Raising a lower bound a few operators at a time: 7 electrons in 6 orbitals of NC···H···SiH₃ with H1 2.35 Å from C and 1.47 Å from Si

The reacting complex NC···H···SiH₃, with H1 2.35 Å from C and 1.47 Å from Si, in a straight line. Bond lengths in Å: Si–H5 1.46. We keep 7 electrons in 6 localized ROHF/cc-pVDZ orbitals of the doublet, and freeze the other 24. Filled in the mean field: 1 = sp(N), 2 = σ(H1–Si), 3 = σ(Si–H5). Half filled: 4 = sp(C). Empty: 5 = σ*(H1–Si), 6 = σ*(Si–H5).

Let a_p and b_p remove an up and a down electron from orbital p, and E_pq = a_p†a_q + b_p†b_q. Then H = Σ h_pq E_pq + ½ Σ (pq|rs) (E_pq E_rs − δ_qr E_ps) is defined by these rounded integrals, with h_pq = h_qp and (pq|rs) = (qp|rs) = (rs|pq). Any others are set to zero. That can drop small repulsion integrals, apart from their mean field, which we add to h. With that and the rounding, this H is only a model of the active space. Energies are in millihartree.
h11 = −2168, h22 = −2202, h33 = −2015, h44 = −1986, h55 = −1490, h66 = −1379, h12 = 9, h13 = −2, h14 = 30, h15 = −6, h23 = −76, h24 = −4, h25 = −92, h26 = −55, h35 = 66, h36 = 2, h45 = −1, h46 = 16, h56 = 73
(11|11) = 744, (11|22) = 133, (11|33) = 92, (11|44) = 312, (11|55) = 119, (11|66) = 96, (22|22) = 581, (22|33) = 267, (22|44) = 247, (22|55) = 480, (22|66) = 292, (33|33) = 592, (33|44) = 137, (33|55) = 298, (33|66) = 487, (44|44) = 642, (44|55) = 212, (44|66) = 145, (55|55) = 448, (55|66) = 311, (66|66) = 452
(14|14) = 28, (24|24) = 16, (25|25) = 109, (26|26) = 15, (35|35) = 16, (36|36) = 111, (45|45) = 6, (56|56) = 21
(11|14) = 84, (11|24) = 20, (11|25) = 14, (11|45) = −14, (22|12) = 7, (22|14) = −20, (22|23) = 8, (22|24) = −48, (22|25) = 93, (22|35) = −32, (22|36) = 41, (22|56) = −25, (33|14) = −8, (33|23) = 6, (33|24) = −22, (33|25) = −39, (33|26) = 32, (33|34) = 11, (33|36) = −87, (33|45) = 14, (33|46) = −8, (33|56) = −22, (44|12) = −9, (44|14) = −57, (44|15) = 6, (44|24) = 56, (44|25) = 42, (44|34) = −12, (44|35) = −10, (44|36) = 10, (44|45) = −37, (44|46) = 7, (44|56) = −9, (55|12) = 6, (55|14) = −17, (55|24) = −38, (55|25) = 64, (55|35) = −19, (55|36) = 40, (55|56) = −13, (66|14) = −9, (66|24) = −24, (66|25) = −37, (66|26) = 19, (66|34) = 8, (66|36) = −63, (66|45) = 14, (66|46) = −6, (66|56) = −12
(14|24) = −6, (23|25) = −7, (23|26) = 7, (23|35) = −7, (23|36) = 8, (23|56) = −7, (25|26) = −10, (25|36) = −7, (25|45) = −15, (25|56) = −7, (26|35) = −7, (26|56) = −13, (35|36) = −9, (35|56) = 14

E₀ is the lowest energy of this finite-basis H for 7 electrons with total spin 1/2. ⟨H⟩ is linear in the moments γ_pq = ⟨E_pq⟩ and Γ(pq|rs) = ⟨E_pq E_rs⟩ − δ_qr γ_ps, the spin-free one- and two-electron reduced density matrices (RDMs). As H is real, we can take the state to be real, with γ_pq = γ_qp and Γ(pq|rs) = Γ(rs|pq) = Γ(qp|sr). Minimizing ⟨H⟩ over all values of the moments that meet a chosen set of necessary conditions is a semidefinite program, and gives a lower bound (the variational 2-RDM method, or bootstrap).

Our operators are the excitations E_pq, the triplet excitations M_pq = √6 b_p†a_q, the singlet pairs S_pq = b_q a_p + b_p a_q, the triplet pairs T_pq = √6 a_q a_p, the hole pairs S† and T†, and c_p = √2 a_p and c†. The square roots only clear fractions. Averaging a state over all directions of its spin leaves γ and Γ unchanged, so we always do so, for trial states too. Then γ and Γ determine the averages of our operators' products. Normal ordering gives
⟨E_pq†E_rs⟩ = δ_pr γ_qs + Γ(qp|rs)
⟨M_pq†M_rs⟩ = 3δ_pr γ_qs − Γ(qp|rs) − 2Γ(qs|rp)

The N-representability conditions that we impose are:
- Sum rules, two for the number of electrons and one for the total spin: Σ γ_pp = 7, Σ_r Γ(pq|rr) = 6γ_pq and Σ Γ(pq|qp) = −12.
- Box bounds: 0 ≤ γ_pp ≤ 2, 0 ≤ Γ(pp|qq) ≤ 4, and any other γ is within ±1 and Γ within ±2.
- ⟨A†A⟩ ≥ 0 for each single operator A above.
- The square O†O has ⟨O†O⟩ ≥ 0 for every real combination O of the operators in a chosen basis, so that their moment matrix ⟨A†B⟩ is positive semidefinite. It has a block for each type of operator, and the constant 1 counts as type E. Complete blocks give the P (S, T), Q (S†, T†) and G (E, M) conditions.

This H is small enough to diagonalize, so we do that first. To make a trial state, we take the main kets of the exact lowest state, and optimize and round their amplitudes. This trial state, which we don't normalize, gives an upper bound. In its kets, pq creates the singlet pair a_p†b_q† + a_q†b_p†, pp creates a_p†b_p†, and a lone p creates a_p†.
ψ = 500|11 22 33 4⟩ − 45|11 22 66 4⟩ − 43|11 33 55 4⟩ − 7|11 33 55 2⟩ − 4|11 22 55 4⟩ + 4|11 33 56 4⟩ − 4|11 33 66 4⟩ + 4|11 55 66 4⟩ + 3|11 22 56 4⟩ − 3|11 23 55 4⟩ − 3|11 23 56 4⟩ − 3|11 23 66 4⟩
Its energy is U ≈ −9543.318, and its correlation energy, counted from its first ket, is 20. The orbitals hold 2.00, 1.98, 1.98, 1.00, 0.02 and 0.02 electrons. By the gap we mean U minus the lower bound, and by a gain or loss a rise or fall of the lower bound. We also solve with complete blocks beforehand, and use that bound and E₀ to judge our progress and decide when to stop.

We start from 72 operators, and add 6 by a quick search that, after each solve, takes the candidate with the highest estimated gain per operator. That gives this basis:
Complete blocks: S, S†, T, T†
Block E: E25, E33, E36, E44, E52, E55
The bound is then −9549.44.

At each step we look for single operators or small groups that would rule out the current minimizer, and shortlist them, mainly by cheap estimates that use ψ. We try each candidate by solving again, and keep the one that raises the bound most per operator. Those that we show or work through are picked afterwards: the winner, and a sample that favours large gains and violations. Choices are made before rounding, and ties or very near ties are broken arbitrarily. Gains, losses and computed bounds follow from the rounded gaps, so a very small gain or loss shows as zero. Moments, matrix entries, weights and other diagnostics are each rounded from unrounded values, so they can disagree in the last digits, or show as zero when small. Numbers are computed in floating point unless they are called proved. Proved bounds are rounded outwards, and the windows between them come from the printed numbers, as do percentages. By the minimizer we mean the optimal moments, taken near their analytic centre if they aren't unique.

The dual solution is a certificate: it writes ⟨H⟩ as the bound plus nonnegative terms, such as weighted squares. A term's slack is its value in ψ, so the slacks add up to the gap and show where the bound, or ψ, falls short. In a tight certificate, an operator's square can therefore have a large weight only if the operator nearly annihilates ψ. A certificate's split into squares isn't unique, so squares that we quote in different places can come from different splits. If a square averages to −v at the minimizer, forcing it up to zero should raise the bound by about kv²/2, where k is its stiffness. A new operator often gains more than that, since it allows other squares too. One extra solve gives the stiffness of every square: 1/k = gᵀ(∇²Φ)⁻¹g, where g is the gradient of that average with respect to the independent moments, and Φ = −μ Σ log det is the interior-point solver's barrier, summed over the blocks and scalar inequalities, at the central path's point with μ = gap/200.

Step 1. The gap is 6.12. We try 29 candidates, and show 7.
Slack in each block or other part of the certificate, leaving out any that rounds to zero: single operators 0.2, E 0.8, S 2.0, S† 1.6, T 0.7, T† 0.8.
Terms with most slack, taking at most one from each block: the square of S56 − 0.81 S66 − 0.6 S55 − 0.41 S26 + … with weight 37 has 0.9; the square of E25 + 0.61 E44 − 0.32 E55 − 0.29 E33 + … with weight 79 has 0.7.
(a) The minimizer has Γ(36|44) = 0.04 (0.00 in ψ; coefficient 20 in ⟨H⟩, counting every term with this moment) and Γ(44|66) = 0.043 (0.017 in ψ). For A = E44, B = E66, C = E36 and D = E33,
⟨A†A⟩ = γ44 + Γ(44|44) = 1.012
⟨A†B⟩ = Γ(44|66) = 0.043, ⟨B†B⟩ = γ66 + Γ(66|66) = 0.047
⟨A†C⟩ = Γ(36|44) = 0.036, ⟨B†C⟩ = Γ(36|66) = −0.002, ⟨C†C⟩ = γ66 + Γ(36|63) = 0.023
⟨A†D⟩ = Γ(33|44) = 1.965, ⟨B†D⟩ = Γ(33|66) = 0.001, ⟨C†D⟩ = γ36 + Γ(33|36) = 0.029, ⟨D†D⟩ = γ33 + Γ(33|33) = 3.951
So O = A − 0.8B − 0.7C − 0.5D has ⟨O†O⟩ = −0.024, against 0.011 in ψ.
Adding E66 would give the enlarged matrix the lowest eigenvalue −0.013, whose eigenvector's square has stiffness 6200, which suggests a gain of 0.52. It gains 0.64.
(b) The minimizer has Γ(36|44) = 0.04 (0.00 in ψ; coefficient 20 in ⟨H⟩). For A = E36, B = E44 and C = E22,
⟨A†A⟩ = γ66 + Γ(36|63) = 0.0231
⟨A†B⟩ = Γ(36|44) = 0.0357, ⟨B†B⟩ = γ44 + Γ(44|44) = 1.012
⟨A†C⟩ = Γ(22|36) = 0.007, ⟨B†C⟩ = Γ(22|44) = 1.967, ⟨C†C⟩ = γ22 + Γ(22|22) = 3.949
So O = A − 0.8B + 0.4C has ⟨O†O⟩ = −0.0078, against 0.021 in ψ.
Adding E22 would give eigenvalue −0.019 and stiffness 1900, so we expect 0.34. It gains 0.37.
Gains from other candidates: E11 → 0.25; E14 → 0.37; E14 and E66 → 0.98; E63 → 0.61; M55 and M66 → 0.31.
We keep E66, which counts the electrons in σ*(Si–H5). The sum E33 + E66 counts the electrons in σ(Si–H5) and σ*(Si–H5) together, and that number fluctuates much less than its parts: its variance is 0.00084 in ψ, against 0.033 for E66 alone. The new certificate has E66 in the square of E44 + 0.66 E25 − 0.49 E33 − 0.45 E66 + 0.07 E52 + …, with weight 49, and its cross terms with E66 supply −32 of the coefficient −74 of Γ(25|66) in ⟨H⟩.

Step 2. The gap is 5.48. We try 29 candidates, and show 8.
The off-diagonal moments that lower the minimizer's energy most, relative to ψ, are Γ(25|25) = −0.204 (−0.171 in ψ; coefficient 109 in ⟨H⟩), Γ(22|25) = −0.017 (0.000 in ψ; coefficient 186 in ⟨H⟩), Γ(36|36) = −0.205 (−0.178 in ψ; coefficient 111 in ⟨H⟩) and Γ(26|35) = 0.22 (0.01 in ψ; coefficient −14 in ⟨H⟩).
The minimizer has γ22 = 1.976 (1.984 in ψ). For A = E12, B = E36, C = E44 and D = E33,
⟨A†A⟩ = γ22 + Γ(12|21) = 0.00001
⟨A†B⟩ = Γ(12|63) = 0.0019, ⟨B†B⟩ = γ66 + Γ(36|63) = 0.021
⟨A†C⟩ = Γ(12|44) = −0.0015, ⟨B†C⟩ = Γ(36|44) = 0.0239, ⟨C†C⟩ = γ44 + Γ(44|44) = 1.013
⟨A†D⟩ = Γ(12|33) = 0.0020, ⟨B†D⟩ = γ36 + Γ(33|36) = 0.028, ⟨C†D⟩ = Γ(33|44) = 1.976, ⟨D†D⟩ = γ33 + Γ(33|33) = 3.954
So O = A − 0.2B + 0.2C − 0.1D has ⟨O†O⟩ = −0.00068, against 0.0010 in ψ.
Adding E12 would give eigenvalue −0.0013 and stiffness 7500, so we expect 0.01. It gains 0.02.
Other candidates:
add | lowest eigenvector of the enlarged matrix | eigenvalue −v | eigenvector's square in ψ | k | kv²/2 | gain
E14 | 0.8 E14 + 0.5 E66 − 0.4 E55 + 0.1 E25 + … | −0.028 | 0.011 | 1000 | 0.39 | 0.34
E15 | 0.7 E15 + 0.5 E44 − 0.4 E66 − 0.3 E33 + … | −0.024 | 0.0011 | 770 | 0.22 | 0.20
E16 | 0.7 E16 − 0.5 E44 + 0.3 E36 + 0.2 E66 + … | −0.0034 | 0.0018 | 760 | <0.01 | 0.02
E26 | 0.6 E44 + 0.5 E25 − 0.5 E26 − 0.3 E33 + … | −0.0056 | 0.0017 | 4100 | 0.06 | 0.25
E45 | 0.6 E44 − 0.6 E45 − 0.4 E66 − 0.3 E33 + … | −0.0092 | 0.0040 | 5100 | 0.22 | 0.51
E63 | 0.8 E36 − 0.5 E44 + 0.3 E25 + 0.08 E63 + … | −0.0083 | 0.0010 | 7100 | 0.24 | 0.39
M36, M52, M63 | M36 − 0.1 M63 + 0.07 M52 | −0.033 | 0.028 | 900 | 0.49 | 0.72
We keep E45, which moves an electron from σ*(H1–Si) to sp(C). Since E45 takes an electron from the nearly empty σ*(H1–Si), it nearly annihilates ψ, and its square averages to only 0.0080 there. The new certificate has E45 in the square of E44 + 0.62 E25 − 0.49 E33 − 0.46 E45 + …, with weight 67, and its cross terms with E45 supply −61 of the coefficient −74 of Γ(44|45) in ⟨H⟩.

Step 3. The gap is 4.97. We try 31 candidates, and show 7.
The minimizer has Γ(45|64) = −0.006 (0.001 in ψ; coefficient 0 in ⟨H⟩) and Γ(46|64) = −0.021 (−0.008 in ψ; coefficient 0 in ⟨H⟩). For A = E46, B = E45 and C = E36,
⟨A†A⟩ = γ66 + Γ(46|64) = 0
⟨A†B⟩ = γ56 + Γ(45|64) = −0.0050, ⟨B†B⟩ = γ55 + Γ(45|54) = 0.004
⟨A†C⟩ = Γ(36|64) = 0.004, ⟨B†C⟩ = Γ(36|54) = 0.008, ⟨C†C⟩ = γ66 + Γ(36|63) = 0.020
So O = A + 0.9B − 0.4C has ⟨O†O⟩ = −0.012, against 0.015 in ψ.
Adding E46 would give eigenvalue −0.0068 and stiffness 960, so we expect 0.02. It gains 0.06.
Other candidates:
add | eigenvector | −v | in ψ | k | kv²/2 | gain
E14 | 0.8 E14 + 0.5 E66 − 0.4 E55 + 0.08 E25 + … | −0.023 | 0.011 | 600 | 0.16 | 0.21
E15 | 0.7 E15 + 0.4 E44 + 0.4 E45 − 0.3 E66 + … | −0.021 | 0.0021 | 710 | 0.16 | 0.20
E63 | 0.8 E36 − 0.4 E45 − 0.4 E44 + 0.08 E63 + … | −0.0091 | 0.0024 | 1600 | 0.07 | 0.29
M25, M52, M63 | M25 − 0.1 M52 + 0.08 M63 | −0.039 | 0.036 | 730 | 0.56 | 0.79
M36, M52, M63 | M36 − 0.1 M63 + 0.08 M52 | −0.041 | 0.035 | 740 | 0.62 | 1.06
M55, M66 | 0.7 M55 + 0.7 M66 | −0.036 | 0 | 770 | 0.50 | 0.36
We keep M36, M52 and M63. The new certificate has M52 in the square of M36 − 0.1 M63 + 0.022 M52, with weight 91, and its cross terms with M52 supply −8.0 of the coefficient −14 of Γ(26|35) in ⟨H⟩.

Step 4. The gap is 3.91. We try 29 candidates, and show 7.
Slack by part: single operators 0.14, E 0.52, M 0.22, S 1.07, S† 0.93, T 0.74, T† 0.29.
Terms with most slack: the square of S22† + 0.87 S33† + 0.33 S23† + 0.32 S26† + … with weight 43 has 0.5; the square of T36 − 0.81 T35 − 0.65 T46 + 0.5 T26 + … with weight 6.5 has 0.45.
(a) The minimizer has Γ(14|55) = 0.023 (0.000 in ψ; coefficient −34 in ⟨H⟩), Γ(14|66) = −0.022 (0.000 in ψ; coefficient −18 in ⟨H⟩), Γ(55|66) = 0.017 (0.001 in ψ), γ44 = 1.002, γ55 = 0.02, γ66 = 0.02, Γ(14|41) = −1.002, Γ(55|55) = 0.02 and Γ(66|66) = 0.02. For O = E14 − 0.5 E55 + 0.5 E66,
⟨O†O⟩ = [γ44 + Γ(14|41)] + 0.25[γ55 + Γ(55|55)] + 0.25[γ66 + Γ(66|66)] − Γ(14|55) + Γ(14|66) − 0.5Γ(55|66) = 0.000 + 0.010 + 0.010 − 0.023 − 0.022 − 0.009 = −0.034, against 0.016 in ψ.
Adding E14 would give eigenvalue −0.023 and stiffness 640, so we expect 0.17. It gains 0.20.
(b) The minimizer has Γ(25|36) = 0.15 (0.01 in ψ; coefficient −14 in ⟨H⟩). For A = E25, B = E36, C = E52 and D = E63,
⟨A†A⟩ = γ55 + Γ(25|52) = 0.021
⟨A†B⟩ = Γ(25|63) = −0.013, ⟨B†B⟩ = γ66 + Γ(36|63) = 0.020
⟨A†C⟩ = Γ(25|25) = −0.193, ⟨B†C⟩ = Γ(25|36) = 0.150, ⟨C†C⟩ = γ22 + Γ(25|52) = 1.98
⟨A†D⟩ = Γ(25|36) = 0.150, ⟨B†D⟩ = Γ(36|36) = −0.196, ⟨C†D⟩ = Γ(25|63) = −0.01, ⟨D†D⟩ = γ33 + Γ(36|63) = 1.98
So O = A − B + 0.2C − 0.2D has ⟨O†O⟩ = −0.049, against 0.045 in ψ.
Adding E63 would give eigenvalue −0.028 and stiffness 750, so we expect 0.29. It gains 0.54.
Gains from other candidates: the constant → 0.07; E11 → 0.05; M22 → 0.06; M25 → 0.06; M32 → 0.04.
We keep E63, which moves an electron from σ(Si–H5) to σ*(Si–H5). To see why E36 and E63 go together, note that E36|11 22 66 4⟩ = E63|11 22 33 4⟩. These kets have amplitudes −45 and 500 in ψ, so they cancel in E36 + 0.09 E63. Its square averages to 0.00022 in ψ, against 0.016 for E36 alone. The new certificate has E63 in the square of E36 − 0.31 E44 + 0.22 E66 + 0.1 E63 + …, with weight 69, and its cross terms with E63 supply 3.0 of the coefficient 4 of γ36 in ⟨H⟩.

Step 5. The gap is 3.37. We try 26 candidates, and show 9.
(a) The minimizer has Γ(15|66) = 0.020 (0.000 in ψ; coefficient 0 in ⟨H⟩), γ55 = 0.020, γ66 = 0.020, Γ(15|51) = −0.020 and Γ(66|66) = 0.020. For O = E15 − 0.4 E66,
⟨O†O⟩ = [γ55 + Γ(15|51)] + 0.16[γ66 + Γ(66|66)] − 0.8Γ(15|66) = 0.0000 + 0.0064 − 0.0160 = −0.0096, against 0.0053 in ψ.
Adding E15 would give eigenvalue −0.025 and stiffness 550, so we expect 0.17. It gains 0.15.
(b) The minimizer has Γ(14|55) = 0.021 (0.000 in ψ; coefficient −34 in ⟨H⟩), Γ(11|55) = 0.040, Γ(15|54) = −0.006, Γ(44|55) = 0.026 and Γ(45|54) = 0.004. For O = M15 + 0.9 M45,
⟨O†O⟩ = [3γ55 − 2Γ(11|55) − Γ(15|51)] + 0.81[3γ55 − 2Γ(44|55) − Γ(45|54)] − 1.8[2Γ(14|55) + Γ(15|54)] = 0.000 + 0.003 − 0.065 = −0.062, against 0.020 in ψ.
Adding M15 and M45 would give eigenvalue −0.035 and stiffness 250, so we expect 0.15. They gain 0.13, and separately they gain 0.00 and 0.01.
(c) The minimizer has Γ(26|35) = 0.07 (0.01 in ψ; coefficient −14 in ⟨H⟩). For A = M25, B = M36, C = M52 and D = M63,
⟨A†A⟩ = 3γ55 − 2Γ(22|55) − Γ(25|52) = 0.058
⟨A†B⟩ = −2Γ(23|65) − Γ(25|63) = −0.006, ⟨B†B⟩ = 3γ66 − 2Γ(33|66) − Γ(36|63) = 0.060
⟨A†C⟩ = −3Γ(25|25) = 0.57, ⟨B†C⟩ = −Γ(25|36) − 2Γ(26|35) = −0.17, ⟨C†C⟩ = 3γ22 − 2Γ(22|55) − Γ(25|52) = 5.94
⟨A†D⟩ = −Γ(25|36) − 2Γ(26|35) = −0.17, ⟨B†D⟩ = −3Γ(36|36) = 0.57, ⟨C†D⟩ = −2Γ(23|65) − Γ(25|63) = −0.01, ⟨D†D⟩ = 3γ33 − 2Γ(33|66) − Γ(36|63) = 5.93
So O = A − B − 0.1C + 0.1D has ⟨O†O⟩ = −0.047, against 0.0011 in ψ.
Adding M25 would give eigenvalue −0.028 and stiffness 490, so we expect 0.19. It gains 0.29.
Gains from other candidates: the constant → 0.12; E32 → 0.06; E35 → 0.06; E53 → 0.05; E54 → 0.07; M22 → 0.03.
We keep M25, which moves an electron from σ*(H1–Si) to σ(H1–Si) and flips its spin. Note that M25|11 33 55 4⟩ = −M52|11 22 33 4⟩. These kets have amplitudes −43 and 500 in ψ, so they cancel in M25 − 0.086 M52. Its square averages to 0.0014 in ψ, against 0.045 for M25 alone. The new certificate has M25 in the square of M36 − 0.41 M25 − 0.1 M63 + 0.06 M52, with weight 20, and its cross terms with M25 supply −3.5 of the coefficient −14 of Γ(26|35) in ⟨H⟩.

Step 6. The gap is 3.08. We try 28 candidates, and show 11.
(a) The minimizer has Γ(14|55) = 0.021 (0.000 in ψ; coefficient −34 in ⟨H⟩), Γ(14|66) = −0.021 (0.000 in ψ; coefficient −18 in ⟨H⟩), Γ(55|66) = 0.016 (0.001 in ψ), γ44 = 1.002, γ55 = 0.02, γ66 = 0.02, Γ(14|41) = −1.002, Γ(55|55) = 0.02 and Γ(66|66) = 0.02. For O = E14 − 0.5 E55 + 0.5 E66,
⟨O†O⟩ = [γ44 + Γ(14|41)] + 0.25[γ55 + Γ(55|55)] + 0.25[γ66 + Γ(66|66)] − Γ(14|55) + Γ(14|66) − 0.5Γ(55|66) = 0.000 + 0.010 + 0.010 − 0.021 − 0.021 − 0.008 = −0.030, against 0.016 in ψ.
Adding E14 would give eigenvalue −0.021 and stiffness 740, so we expect 0.16. It gains 0.17.
(b) The minimizer has Γ(44|56) = 0.010 (−0.002 in ψ; coefficient −18 in ⟨H⟩) and Γ(44|66) = 0.024 (0.017 in ψ). For A = E44, B = E56, C = E66 and D = E33,
⟨A†A⟩ = γ44 + Γ(44|44) = 1.0078
⟨A†B⟩ = Γ(44|56) = 0.0098, ⟨B†B⟩ = γ66 + Γ(56|65) = 0.0100
⟨A†C⟩ = Γ(44|66) = 0.0236, ⟨B†C⟩ = Γ(56|66) = −0.0039, ⟨C†C⟩ = γ66 + Γ(66|66) = 0.039
⟨A†D⟩ = Γ(33|44) = 1.9781, ⟨B†D⟩ = Γ(33|56) = 0.0011, ⟨C†D⟩ = Γ(33|66) = 0.0004, ⟨D†D⟩ = γ33 + Γ(33|33) = 3.958
So O = A − 0.9B − 0.6C − 0.5D has ⟨O†O⟩ = −0.0076, against 0.015 in ψ.
Adding E56 would give eigenvalue −0.0049 and stiffness 5700, so we expect 0.07. It gains 0.14.
Gains from other candidates: the constant → 0.09; E15 → 0.12; E16, E46 and E56 → 0.35; E26 → 0.17; E32 → 0.04; E54 → 0.09; M32 → 0.06; M35 → 0.17; M62 → 0.01.
We keep E14, which moves an electron from sp(C) to sp(N). Since E14 puts an electron into the nearly full sp(N), it nearly annihilates ψ, and its square averages to about 0 there. The new certificate has E14 in the square of E44 − 0.59 E66 − 0.53 E14 − 0.5 E33 + …, with weight 30, and its cross terms with E14 supply −32 of the coefficient −114 of Γ(14|44) in ⟨H⟩.

Step 7. The gap is 2.908. We try 29 candidates, and show 13.
Slack by part: single operators 0.15, E 0.43, M 0.10, S 0.77, S† 0.68, T 0.46, T† 0.32.
(a) The minimizer has Γ(15|44) = −0.027 (0.000 in ψ; coefficient 12 in ⟨H⟩), γ33 = 1.98, γ44 = 1.002, γ55 = 0.020, Γ(15|33) = −0.011, Γ(15|51) = −0.020, Γ(33|33) = 1.98, Γ(33|44) = 1.977 and Γ(44|44) = 0.006. For O = E15 + 0.6 E44 − 0.3 E33,
⟨O†O⟩ = [γ55 + Γ(15|51)] + 0.36[γ44 + Γ(44|44)] + 0.09[γ33 + Γ(33|33)] + 1.2Γ(15|44) − 0.6Γ(15|33) − 0.36Γ(33|44) = 0.0000 + 0.3629 + 0.3564 − 0.0324 + 0.0066 − 0.7117 = −0.0182, against 0.0030 in ψ.
Adding E15 would give eigenvalue −0.025 and stiffness 720, so we expect 0.23. It gains 0.161.
(b) The minimizer has Γ(26|44) = 0.007 (0.000 in ψ; coefficient 0 in ⟨H⟩) and Γ(44|66) = 0.024 (0.017 in ψ). For A = E44, B = E26, C = E66 and D = E33,
⟨A†A⟩ = γ44 + Γ(44|44) = 1.0078
⟨A†B⟩ = Γ(26|44) = 0.0072, ⟨B†B⟩ = γ66 + Γ(26|62) = 0.0108
⟨A†C⟩ = Γ(44|66) = 0.0241, ⟨B†C⟩ = Γ(26|66) = −0.0004, ⟨C†C⟩ = γ66 + Γ(66|66) = 0.038
⟨A†D⟩ = Γ(33|44) = 1.9773, ⟨B†D⟩ = Γ(26|33) = −0.0088, ⟨C†D⟩ = Γ(33|66) = 0.0003, ⟨D†D⟩ = γ33 + Γ(33|33) = 3.959
So O = A − 0.9B − 0.6C − 0.5D has ⟨O†O⟩ = −0.0074, against 0.0012 in ψ.
Adding E26 would give eigenvalue −0.0067 and stiffness 3700, so we expect 0.083. It gains 0.192.
Gains from other candidates: E11 → 0.053; E22 → 0.098; E46 → 0.045; E56 → 0.166; E62 → 0.035; E65 → 0.120; M15 and M66 → 0.094; M26 → 0.038; M35 → 0.177; M62 → 0.018; M65 and M66 → 0.189.
We keep E26, which moves an electron from σ*(Si–H5) to σ(H1–Si).

Step 8. The gap is 2.716. We try 29 candidates, and show 9.
(a) The minimizer has Γ(25|64) = −0.015 (0.000 in ψ; coefficient 0 in ⟨H⟩), Γ(46|64) = −0.019 (−0.008 in ψ; coefficient 0 in ⟨H⟩), γ22 = 1.98, γ55 = 0.019, γ66 = 0.019, Γ(25|25) = −0.19, Γ(25|46) = 0.01 and Γ(25|52) = −0.001. For O = E25 + E46 + 0.1 E52,
⟨O†O⟩ = [γ55 + Γ(25|52)] + [γ66 + Γ(46|64)] + 0.01[γ22 + Γ(25|52)] + 2Γ(25|64) + 0.2Γ(25|25) + 0.2Γ(25|46) = 0.018 + 0.000 + 0.020 − 0.030 − 0.038 + 0.002 = −0.028, against 0.0092 in ψ.
Adding E46 would give eigenvalue −0.018 and stiffness 440, so we expect 0.071. It gains 0.073.
(b) The minimizer has Γ(15|44) = −0.028 (0.000 in ψ; coefficient 12 in ⟨H⟩) and Γ(15|66) = 0.019 (0.000 in ψ; coefficient 0 in ⟨H⟩). For A = E15, B = E44, C = E66 and D = E33,
⟨A†A⟩ = γ55 + Γ(15|51) = 0.000
⟨A†B⟩ = Γ(15|44) = −0.028, ⟨B†B⟩ = γ44 + Γ(44|44) = 1.006
⟨A†C⟩ = Γ(15|66) = 0.019, ⟨B†C⟩ = Γ(44|66) = 0.022, ⟨C†C⟩ = γ66 + Γ(66|66) = 0.04
⟨A†D⟩ = Γ(15|33) = −0.012, ⟨B†D⟩ = Γ(33|44) = 1.980, ⟨C†D⟩ = Γ(33|66) = 0.000, ⟨D†D⟩ = γ33 + Γ(33|33) = 3.96
So O = A + 0.7B − 0.5C − 0.3D has ⟨O†O⟩ = −0.039, against 0.011 in ψ.
Adding E15 would give eigenvalue −0.026 and stiffness 700, so we expect 0.24. It gains 0.171.
Gains from other candidates: the constant → 0.098; E22 → 0.098; E35 → 0.151; E53 → 0.071; E54 → 0.083; M15 and M66 → 0.101; M35 → 0.126.
We keep E15, which moves an electron from σ*(H1–Si) to sp(N).

Step 9. The gap is 2.545. We try 26 candidates, and show 10.
add | eigenvector | −v | in ψ | k | kv²/2 | gain
E23 | 0.7 E25 + 0.5 E23 + 0.3 E44 − 0.3 E45 + … | −0.0029 | 0.0054 | 3600 | 0.015 | 0.056
E35 | 0.7 E35 − 0.5 E36 + 0.5 E45 + 0.3 E25 + … | −0.0072 | 0.0033 | 1000 | 0.026 | 0.165
E46 | 0.7 E46 + 0.5 E25 + 0.3 E26 + 0.3 E45 + … | −0.019 | 0.0056 | 440 | 0.079 | 0.082
E56 | 0.7 E44 − 0.4 E56 − 0.4 E66 − 0.3 E33 + … | −0.0035 | 0.0043 | 6700 | 0.041 | 0.101
M33 | 0.7 M33 − 0.7 M25 + 0.06 M52 + 0.03 M36 + … | −0.011 | 0.0015 | 620 | 0.038 | 0.040
M35 | 0.9 M36 − 0.4 M35 − 0.3 M25 − 0.1 M63 + … | −0.0055 | 0.0032 | 3900 | 0.059 | 0.147
M45 | 0.8 M36 + 0.6 M45 − 0.08 M63 + … | −0.011 | 0.010 | 220 | 0.013 | 0.016
M53 | M36 + 0.1 M25 − 0.09 M63 + 0.017 M53 + … | −0.0016 | 0.0023 | 35000 | 0.045 | 0.077
M55 | 0.7 M55 − 0.6 M36 − 0.2 M25 + 0.06 M63 + … | −0.0028 | 0.0011 | 1500 | 0.006 | 0.030
M66 | 0.7 M66 + 0.7 M25 + 0.07 M36 − 0.06 M52 + … | −0.0030 | 0.0016 | 1100 | 0.005 | 0.010
We keep E35, which moves an electron from σ*(H1–Si) to σ(Si–H5).

Step 10. The gap is 2.380. We try 30 candidates, and show 10.
add | eigenvector | −v | in ψ | k | kv²/2 | gain
E22 | 0.5 E36 + 0.4 E22 − 0.4 E33 − 0.3 E35 + … | −0.0020 | 0.0018 | 12000 | 0.024 | 0.091
1 | 0.5 E36 + 0.3 E25 − 0.3 E33 + 0.6 + … | −0.00054 | 0.00066 | 170000 | 0.025 | 0.091
E24 | 0.5 E44 − 0.5 E26 + 0.4 E24 − 0.4 E66 + … | −0.0026 | 0.0027 | 2400 | 0.008 | 0.084
E46 | 0.8 E46 + 0.5 E25 + 0.3 E26 + 0.3 E45 + … | −0.016 | 0.0059 | 450 | 0.058 | 0.067
E53 | 0.9 E36 − 0.2 E35 + 0.1 E26 − 0.02 E53 + … | −0.00064 | 0.00076 | 190000 | 0.039 | 0.072
E54 | 0.7 E36 + 0.6 E25 + 0.2 E44 − 0.04 E54 + … | −0.0018 | 0.0023 | 4900 | 0.008 | 0.051
M35 | 0.9 M36 − 0.3 M35 − 0.2 M25 − 0.1 M63 + … | −0.0026 | 0.0027 | 6200 | 0.021 | 0.068
M43 | M25 − 0.1 M36 − 0.09 M52 + 0.04 M43 + … | −0.0050 | 0.0082 | 690 | 0.009 | 0.018
M45 | 0.8 M36 + 0.5 M45 − 0.08 M63 + 0.03 M25 + … | −0.0085 | 0.0090 | 220 | 0.008 | 0.011
M54 | 0.9 M25 − 0.5 M36 − 0.09 M52 + 0.03 M54 + … | −0.0020 | 0.0034 | 11000 | 0.022 | 0.031
We keep E22, which counts the electrons in σ(H1–Si). The sum E22 + E55 counts the electrons in σ(H1–Si) and σ*(H1–Si) together, and that number fluctuates much less than its parts: its variance is 0.0010 in ψ, against 0.030 for E22 alone. The new certificate has E22 in the square of E36 + 0.79 E25 − 0.61 E33 + 0.41 E22 + 0.23 E55 + …, with weight 52.

Step 11. The gap is 2.289. We try 28 candidates, and show 7.
add | eigenvector | −v | in ψ | k | kv²/2 | gain
E24 | 0.5 E44 + 0.5 E24 − 0.4 E26 − 0.3 E45 + … | −0.0031 | 0.0030 | 1400 | 0.007 | 0.082
E43 | E25 − 0.2 E26 − 0.1 E45 + 0.08 E43 + … | −0.0060 | 0.0077 | 330 | 0.006 | 0.014
E46 | 0.8 E46 + 0.4 E25 + 0.3 E26 + 0.3 E45 + … | −0.015 | 0.0069 | 480 | 0.054 | 0.083
E53 | 0.9 E36 − 0.3 E35 − 0.2 E44 − 0.023 E53 + … | −0.00093 | 0.0010 | 140000 | 0.061 | 0.109
M24, M33, M45 | 0.7 M33 − 0.4 M36 + 0.3 M24 − 0.3 M45 + … | −0.010 | 0.0064 | 340 | 0.017 | 0.061
M43 | M25 − 0.1 M36 − 0.09 M52 + 0.04 M43 + … | −0.0052 | 0.0082 | 630 | 0.009 | 0.019
M53 | M36 + 0.2 M25 − 0.09 M63 + 0.015 M53 + … | −0.0013 | 0.0019 | 43000 | 0.036 | 0.072
We keep E53, which moves an electron from σ(Si–H5) to σ*(H1–Si).

Step 12. The gap is 2.180. We try 29 candidates, and show 6.
Slack by part: single operators 0.14, E 0.36, M 0.15, S 0.60, S† 0.46, T 0.27, T† 0.20.
add | eigenvector | −v | in ψ | k | kv²/2 | gain
E24 | 0.6 E44 + 0.5 E24 − 0.3 E26 − 0.3 E22 + … | −0.0029 | 0.0039 | 1400 | 0.006 | 0.079
E46 | 0.8 E46 + 0.4 E25 + 0.4 E26 + 0.2 E45 + … | −0.014 | 0.0070 | 500 | 0.049 | 0.075
E54 | 0.8 E25 + 0.4 E44 + 0.2 E36 − 0.03 E54 + … | −0.00082 | 0.0013 | 15000 | 0.005 | 0.023
E62 | 0.8 E25 + 0.4 E44 + 0.3 E35 − 0.03 E62 + … | −0.0012 | 0.0014 | 49000 | 0.035 | 0.066
M23 | 0.9 M25 − 0.3 M36 + 0.2 M23 − 0.09 M52 + … | −0.0016 | 0.0049 | 9700 | 0.012 | 0.018
M62 | 0.9 M25 + 0.4 M36 − 0.08 M52 + 0.017 M62 + … | −0.0018 | 0.0021 | 20000 | 0.032 | 0.029
We keep E24, which moves an electron from sp(C) to σ(H1–Si). The new certificate has E24 in the square of E44 − 0.39 E66 − 0.35 E45 − 0.34 E33 + 0.27 E24 + …, with weight 66, and its cross terms with E24 supply −12 of the coefficient −44 of Γ(24|33) in ⟨H⟩.

Step 13. The gap is 2.101. We try 30 candidates, and show 7.
Terms with most slack: the square of S56 − 0.82 S25 + 0.7 S35 − 0.64 S26 + … with weight 21 has 0.28; the square of S22† + 0.33 S33† + 0.27 S23† − 0.25 S35† + … with weight 54 has 0.21.
Gains from some candidates: E34 → 0.038; E62 → 0.053; M22 → 0.033; M26 → 0.013; M33 and M55 → 0.024; M54 → 0.031; M62 → 0.033.
A larger group can help where its members can't. So when progress is slow, we may also add many of a block's operators at once, and repeatedly drop those that the certificate needs least. Of the groups along the way that are small enough for one step (never over 14) and keep over 15% of the gain that the pruning starts with, we take the one that gains most per operator. Blocks that are hardly violated or lack fewer than four operators are left out. A dash means that the operators added gain too little to be worth pruning, or that pruning left no such group.
block | lowest eigenvalue if complete | missing operators | gain from all | group left by pruning | its gain | per operator
E | −0.022 | 21 | 0.419 | E23, E32, E56, E62, E65 | 0.312 | 0.062
M | −0.023 | 32 | 0.629 | M54, M55, M62, M66 | 0.242 | 0.061
We keep E23, E32, E56, E62 and E65.

With 19 operators added, the bound is −9545.107 and the gap is 1.789. We stop here to keep the program small.

To judge what completing one block would gain, we can add up kv²/2 over the negative eigenvectors that it would have at the last minimizer:
block | lowest eigenvalue | Σ kv²/2 | gain
E | −0.0077 | 0.036 | 0.107
M | −0.036 | 0.28 | 0.741
Completing every block, which gives all of P, Q and G, would leave a gap of 0.965. Adding the T1 and T2 conditions as well, ⟨O†O + OO†⟩ ≥ 0 for every cubic O, would leave 0.120.

The sum-of-squares certificate for the conditions that we chose, rounded to rational numbers and verified in exact arithmetic, proves E₀ ≥ −9545.107. These are some of its main squares:
weight | operator | slack
163 | E36 − 0.19 E35 + 0.14 E22 − 0.14 E33 + … | 0.08
133 | S55 + 0.21 S25 + 0.09 S22 + 0.08 S66 + … | 0.09
96 | S22† + 0.4 S25† − 0.13 S24† + 0.09 S55† + … | 0.09
74 | E25 − 0.23 E26 + 0.2 E22 − 0.2 E33 + … | 0.09
68 | M36 − 0.1 M25 − 0.1 M63 + 0.03 M52 | 0.12
59 | S33† − 0.61 S36† + 0.1 S35† + 0.09 S34† + … | 0.05
Note that S55|11 33 55 4⟩ = S22|11 22 33 4⟩. These kets have amplitudes −43 and 500 in ψ, so they cancel in S55 + 0.086 S22. Its square averages to 0.0013 in ψ, against 0.031 for S55 alone.

With the trial state, we have proved −9545.107 ≤ E₀ ≤ −9543.318, a window of 1.789, or 8.9% of ψ's correlation energy. Our earlier diagonalization gave E₀ ≈ −9543.433, so the lower bound is off by 1.674 and the upper by 0.115.